Young-diagram inequalities for the SU(3) chain of corner-sharing triangular bipyramids

For each n ∈ ℤ, the sites aₙ, bₙ, cₙ and dₙ have three states (colours), P swaps two sites, and

H = Σₙ [2 [P(aₙ, bₙ) + P(aₙ, cₙ) + P(aₙ, dₙ) + P(bₙ, aₙ₊₁) + P(cₙ, aₙ₊₁) + P(dₙ, aₙ₊₁)] + P(bₙ, cₙ) + P(bₙ, dₙ) + P(cₙ, dₙ)].

Bound the ground-state energy per cell, e, in exact rationals.

Bounds and percentage ranges are rounded outwards (lower ends down, upper ends up), but values after ≈ are rounded to the nearest. The gap and percentages come from the printed bounds.

Averaged over n, let x = ⟨P(aₙ, bₙ) + P(aₙ, cₙ) + P(aₙ, dₙ) + P(bₙ, aₙ₊₁) + P(cₙ, aₙ₊₁) + P(dₙ, aₙ₊₁)⟩/6 and y = ⟨P(bₙ, cₙ) + P(bₙ, dₙ) + P(cₙ, dₙ)⟩/3, so that e = 12x + 3y. A block here is two groups of sites, with one coupling inside each and one between them. The sum P(A) of all swaps in a group equals Σ(column − row) over the boxes of its Young diagram, which has at most three rows and is written by row lengths. The swaps across are P(A; B) = P(A ∪ B) − P(A) − P(B), and α⊗β → γ gives the diagrams of A, B and A ∪ B. A block's lowest level, averaged over its images under the lattice's symmetries, is a linear inequality on the means, and a linear program combines these.

Single bonds give x ≥ −1 and y ≥ −1, so e ≥ −12 − 3 = −15. Such blocks of three gain nothing in x and y alone.

Blocks of four sites:
- P(a₁, a₂; b₁, c₁) is least for [11]⊗[2] → [211], at −2 + 1 − 1 = −2, tied with [2]⊗[11] → [211] and [2]⊗[2] → [22], so x ≥ −1/2 (the last optimum had −1).
- P(a₁, b₁, c₁, d₁) is least in [211], at −1 − 2 + 1 = −2, so x + y ≥ −2/3 (was −2).
Then e = 9x + 3(x + y) ≥ −9/2 − 2 = −13/2 = −6.5. An optimal point is x = −1/2, y = −1/6.

Blocks of five sites:
- 3P(b₁, c₁, d₁; a₁, a₂) + 5P(b₁, c₁, d₁) is least for [111]⊗[11] → [221], at 3(−2 + 3 + 1) + 5×(−3) = −9, tied with [111]⊗[2] → [311] and [21]⊗[2] → [221], so 6x + 5y ≥ −3 (was −23/6).
Then e = (42/5)x + (3/5)(6x + 5y) ≥ −21/5 − 9/5 = −6. An optimal point is x = −1/2, y = 0.

Blocks of six sites:
- P(b₁, c₁, d₁, b₂, c₂; a₂) is least for [32]⊗[1] → [321], at 0 − 2 = −2, tied with [41]⊗[1] → [411], so x ≥ −2/5 (was −1/2).
Then e = (42/5)x + (3/5)(6x + 5y) ≥ −84/25 − 9/5 = −129/25 = −5.16. An optimal point is x = −2/5, y = −3/25.

All two-group blocks of up to six among seven consecutive sites (ordered a₁, b₁, c₁, d₁, a₂, …), with 7 unknowns, stay at −129/25.

From above, take products of antisymmetrized blocks. A swap is −1 inside one, and between blocks its mean is the chance of equal colours. Periods of 1, 2 and 3 cells were searched.
- Single sites, repeated every cell: give colour 1 to a₁, colour 2 to b₁, d₁ and colour 3 to c₁. Then x = 0 and y = (2×0 + 1)/3 = 1/3, so e ≤ 1.
- Pairs, repeated every cell: antisymmetrize a₁b₁ in colours {1, 2}; give colour 3 to c₁, d₁. Then x = (−1 + 4×0 + 1/2)/6 = −1/12 and y = (2×0 + 1)/3 = 1/3, so e ≤ 0.
- Up to three sites, repeated every three cells: antisymmetrize a₁b₁c₁ in a singlet, d₁a₂b₂ in a singlet, c₂d₂a₃ in a singlet and b₃c₃d₃ in a singlet. Then x = (−6×1 + 12×1/3)/18 = −1/9 and y = (−5×1 + 4×1/3)/9 = −11/27, so e ≤ −23/9 ≈ −2.5556.

Numerically, weighted clusters of 9 sites certify e ≥ −3.996 (3 s for the best cluster tried), and a matrix-product state of bond dimension 32 certifies e ≤ −3.619 (4 s). The gap between the rational bounds −129/25 and −23/9 is 2.60, about 30% of the best upper bound's depth below the infinite-temperature energy of 5. By the numerical bounds, the rational lower bound's own error is 44 to 60% of that gap.

The matrix-product state has x = −0.3016 and y = 0.00002 (uncertified). Its excess over −129/25 is the sum of each inequality's slack times its multiplier:

inequality | slack | multiplier | product
x ≥ −2/5 | 0.0984 | 42/5 | 0.8266
6x + 5y ≥ −3 | 1.1905 | 3/5 | 0.7143

These products, from the rounded means, add up to 1.5409.

With coupling J on the y bonds, e = 12x + 3Jy. The inequalities above give:

J | optimal x, y | e ≥
0 to 10/3 | −2/5, −3/25 | −24/5 − (9/25)J
10/3 to 8 | 1/3, −1 | 4 − 3J